From density inequalities to an energy bound: Ag²⁴⁺

Ag²⁴⁺ (vanadium-like silver) has 23 electrons and a fixed nucleus, with H = Σᵢ(−½∇ᵢ² − 47/rᵢ) + W (continuum, nonrelativistic, atomic units), where W sums 1/rᵢⱼ over 253 pairs. A state with density ρ has kinetic energy T ≥ K∫ρ^(5/3) with K = 2.235 (Lieb–Thirring, with Frank, Hundertmark, Jex and Nam's constant), and ⟨W⟩ ≥ D(ρ) − C∫ρ^(4/3) with C = 1.68 (Lieb–Oxford), where D is the Hartree energy. Use them to bound Ag²⁴⁺'s lowest energy E.

Bounds are rounded outwards (lower ones down, upper ones up). Gaps and percentages come from the printed numbers.

The Hartree–Fock determinant [Ar] 3d⁵ ⁶S gives E ≤ −4865. It has T = 4866 against K∫ρ^(5/3) = 3541, and a repulsion 115 below its Hartree energy against the allowance C∫ρ^(4/3) = 243 (ρ spherically averaged). So Lieb–Thirring gives away 1325, or 27% of T, and Lieb–Oxford 128.

Without W, Lieb–Thirring gives E ≥ −1.471 × 47² × 23^(1/3) ≥ −9241, where the exact shells give −47²(2/2 + 8/8 + 13/18) ≥ −6014. To keep W, use D(ρ) ≥ ∫Vρ − D(σ), which drops D(ρ − σ) ≥ 0. Here σ is a sum of Gaussians of charges q and radii a, with the potential V = Σq erf(r/a)/r. Then E ≥ 23μ − D(σ) + ∫min[Kρ^(5/3) − Cρ^(4/3) − (47/r − V + μ)ρ], minimized over ρ at each point. With (q, a) = (0.27, 0.0049), (1.7, 0.023), (6.3, 0.073), (14.8, 0.2) and μ = −50, E ≥ −7857. That is still 1843 below the bare shells.

Instead, apply Lieb–Thirring only to a share ε of T, just to tame the concave term, and keep the rest exact. As f(ρ) = εKρ^(5/3) − Cρ^(4/3) ≥ −C²ρ/(4εK), that costs about εT + 23C²/(4εK) = 4866ε + 7.26/ε, which suggests ε ≈ 0.039. The full bound is best at ε = 0.038, which leaves 23 electrons in h = −0.481∇² − 47/r + V − C²/(0.152K), a shift of about 8.31. Then (q, a) = (1.3, 0.019), (6.4, 0.082), (15.1, 0.27) gives D(σ) ≤ 1151.48 (the unrounded sum of self-energies near 35.5, 199, 337 and cross terms near 112, 81.8, 386) and, per electron, the lower bounds 1s² −964.88, 2s² −172.96, 2p⁶ −163.50, 3s² −61.05, 3p⁶ −57.46, 3d⁵ −51.23, so E ≥ −3979.69 − 1151.48 ≥ −5132.

A better line under f is a tangent to its convex envelope g, taken at the local value of σ: f(ρ) ≥ g(σ) + g′(σ)(ρ − σ). For ε = 0.051, g = f above ρ = (C/(2εK))³ = 400, where the determinant has about 6.8 electrons. Now h = −0.4745∇² − 47/r + V + g′(σ), with (q, a) = (0.19, 0.0099), (1.3, 0.023), (6.4, 0.084), (15.1, 0.27). The tables give its terms at a few radii (adding V's parts as rounded), and then its filled levels beside the unscreened ones.

r | σ | V | g′(σ)
0.02 | 11600 | 9 + 51 + 84 + 63 = 207 | 46.6
0.05 | 1660 | 4 + 26 + 77 + 62 = 169 | 0.111
0.1 | 590 | 2 + 13 + 58 + 60 = 133 | −5.42
0.2 | 86.3 | 0.9 + 6.5 + 32.0 + 53.2 = 92.6 | −6.19
0.5 | 4.46 | 0.4 + 2.6 + 12.8 + 29.9 = 45.7 | −6.19
1 | under 0.001 | 0.2 + 1.3 + 6.4 + 15.1 = 23.0 | −6.19

subshell | electrons | −47²/(1.898n²) | determinant's orbital energy | level ≥
1s | 2 | −1164 | −948 | −931.89
2s | 2 | −291 | −169 | −168.81
2p | 6 | −291 | −159 | −160.77
3s | 2 | −129 | −55.3 | −58.49
3p | 6 | −129 | −51.4 | −55.19
3d | 5 | −129 | −45.7 | −49.26

With D(σ) ≤ 1176.72 (the unrounded sum of self-energies near 1.45, 29.3, 195, 337 and cross terms near 11.1, 16.2, 12.0, 108, 81.7, 386) and ∫[σg′(σ) − g(σ)] ≤ 57.55, E ≥ −3860.44 − 1176.72 − 57.55 ≥ −5095. Other shares, with σ refitted, give:

ε | constant shift: E ≥ | tangent: E ≥ | gain
0.01 | −5527 | −5527 | none
0.03 | −5142 | −5128 | 14
0.1 | −5353 | −5141 | 212
0.2 | −5977 | −5289 | 688

Evaluating each step in the determinant splits the gap (uncertified):

step | constant, ε = 0.038 | tangent, ε = 0.051
Lieb–Oxford | 128.0 | 128.0
Lieb–Thirring on εT | 50.4 | 67.6
replacing f by a line | 82.9 | 30.3
D(ρ − σ) | 0.2 | 0.5
the rest (orbital relaxation, mesh and rounding) | 5.5 | 3.6

The pointwise, constant and tangent bounds miss the determinant by 62%, 5.5% and 4.7% of its energy. In the last, Lieb–Oxford causes 56% of the gap. The bound −5095 closes 80% of the bare shells' gap. Onsager's smearing, which needs no share of T, gives the best bound, E ≥ −4968. The pointwise, constant and tangent bounds took 0.4, 0.7 and 3 seconds, but the constant one started from the σ of Onsager's bound, which took 2.